Band bottom of a base-centred orthorhombic array of quantum dots with space group Cmcm

A particle in the infinite continuum has H = −∇²/(4π²) + V. The cell is spanned by perpendicular vectors of lengths 1, 1.25 and 1.5, with the extra translation (1/2, 1/2, 0). With centres in fractional coordinates, V = −0.2 in balls of radius 0.32 centred at (0, 0.1, 1/4) and (0, 0.9, 3/4); and V = 0 elsewhere. Bound its least energy E₀.

Bounds are rounded outwards (lower ones down, upper ones up), and each term in a sum's upper bound is rounded up. Percentage widths come from the printed numbers.

The balls fill f = 4×(4π/3)×0.32³/1.875 ≈ 0.2928177 of the cell. So ⟨V⟩ ≈ −0.0585635, its variance is σ² ≈ 0.008283, and −0.2 ≤ E₀ ≤ −0.05856. Wave vectors are listed in the reciprocal basis, so exp(2πi G·r) is periodic for integers G = (h, j, l) with h + j even, and |G|² = h² + 0.64j² + (4/9)l². The ground state is periodic, and every wave but the constant has kinetic energy t = |G|² ≥ 4/9. Temple's bound is ⟨V⟩ − σ²/(4/9 − 0.2 − ⟨V⟩) ≥ −0.0859. Capping all those t at 4/9 lowers H to 4/9 + V minus 4/9 times the projector on the constant. So E is a lower bound if 4/9 + V − E is positive, with harmonic mean at least 4/9. At E = −0.08018 that mean is 1/(0.2928177/(4/9 − 0.11982) + 0.7071823/(4/9 + 0.08018)) ≈ 0.444445.

The Fourier coefficients are V(G) = V f F S, where F = 3(sin x − x cos x)/x³ at x = 2π|G| × radius, and S is the mean of exp(−2πi G·r) over the centres. Let w sum |V(G)|² over a set of equivalent G, so that by Parseval the w total σ². Among the first shells, it vanishes for (0, 0, 1) and (0, 0, 3). Off the constant, H ≥ t − 0.2, so by the Schur complement any E below 11/45 with Σ w/(t − 0.2 − E) ≤ ⟨V⟩ − E is a lower bound. Try E = −0.06238, with F and w calculated from unrounded values:

G | count | t | x | F | S | w | w/(t − 0.13762) ≤
(1, 1, 0) | 4 | 1.64 | 2.57 | 0.476 | 0.809 | 0.002035 | 0.001355
(0, 0, 2) | 2 | 16/9 | 2.68 | 0.443 | −1 | 0.001347 | 0.000822
(1, 1, 1) | 8 | 469/225 | 2.90 | 0.375 | −0.588 | 0.001332 | 0.000685
(0, 2, 0) | 2 | 2.56 | 3.22 | 0.282 | 0.309 | 5.22×10⁻⁵ | 0.000022
(0, 2, 1) | 4 | 676/225 | 3.49 | 0.209 | −0.951 | 0.0005405 | 0.000189
(1, 1, 2) | 8 | 769/225 | 3.72 | 0.150 | −0.809 | 0.000406 | 0.000124
(2, 0, 0) | 2 | 4 | 4.02 | 0.083 | 1 | 4.69×10⁻⁵ | 0.000013

The remaining 0.002523, or 30% of σ², has t ≥ 976/225 and adds at most 0.000601. The total, 0.003811, is under ⟨V⟩ − E ≥ 0.003816, so E₀ ≥ −0.06238, which beats −0.08018.

In real space, cut out a ball of radius 0.395 around each dot, with a free (Neumann) wall, which can only lower the energy. These don't overlap, and H ≥ 0 between them. At E = −0.10812 the radial solution sin(qr)/r has q ≈ 1.9045, no node, and u′/u ≈ −0.3968 at r = 0.32. The outer solution, with decay rate 2.066 and no slope at the wall, has the lower value −0.3971 there. Joined, they make a positive u with Hu ≥ Eu, so E₀ ≥ −0.10812, which is no better than −0.06238.

Now keep all waves below t = Λ, and write [g] for a function's matrix in them. Schur's bound subtracts ([V²] − [V]²)/(Λ − 0.2 − E) from [V]. Capping the kinetic energy at Λ replaces [V] by [1/(Λ + V − E)]⁻¹ − Λ + E, since a positive g is at least [1/g]⁻¹. Either way, E is a lower bound if t plus that matrix has no eigenvalue below E.

waves | Λ | Ritz (upper) | Schur | capped | width/(⟨V⟩ − E₀) | time
1 | 4/9 | −0.058 | −0.084 | −0.081 | 712% | 4 ms
17 | 2.56 | −0.0612 | −0.0629 | −0.0628 | 50% | 6 ms
43 | 5.64 | −0.06164 | −0.06211 | −0.06210 | 14% | 9 ms
157 | 11.4 | −0.06176 | −0.06191 | −0.06190 | 4.3% | 46 ms
399 | 21.9 | −0.061785 | −0.061841 | −0.061841 | 1.7% | 0.3 s
983 | 40.3 | −0.061795 | −0.061819 | −0.061819 | 0.74% | 2.9 s

So −0.061819 ≤ E₀ ≤ −0.061795. The table's percentages take ⟨V⟩ − E₀ as 0.0032315. From 157 waves on, the width falls about as Λ^−1.4. The Ritz state has kinetic energy 0.0033, and 33% of its weight in the balls, which fill 29%.

Second-order perturbation theory has Σw/t ≈ 0.001241 + 0.000758 + 0.000639 + 0.000020 + 0.000180 + 0.000119 + 0.000012, plus at most 0.000582. Its energy, in [−0.06212, −0.06153], isn't placed on either side of E₀ by these bounds.

At other strengths:

V scaled by | ⟨V⟩ | capped, one wave | E₀ from 399 waves
−1 | 0.05856 | 0.04329 | [0.055508, 0.055560]
0.25 | −0.01464 | −0.01586 | [−0.014841, −0.014837]
1 | −0.05856 | −0.08018 | [−0.061841, −0.061785]
4 | −0.23425 | −0.54618 | [−0.29154, −0.29058]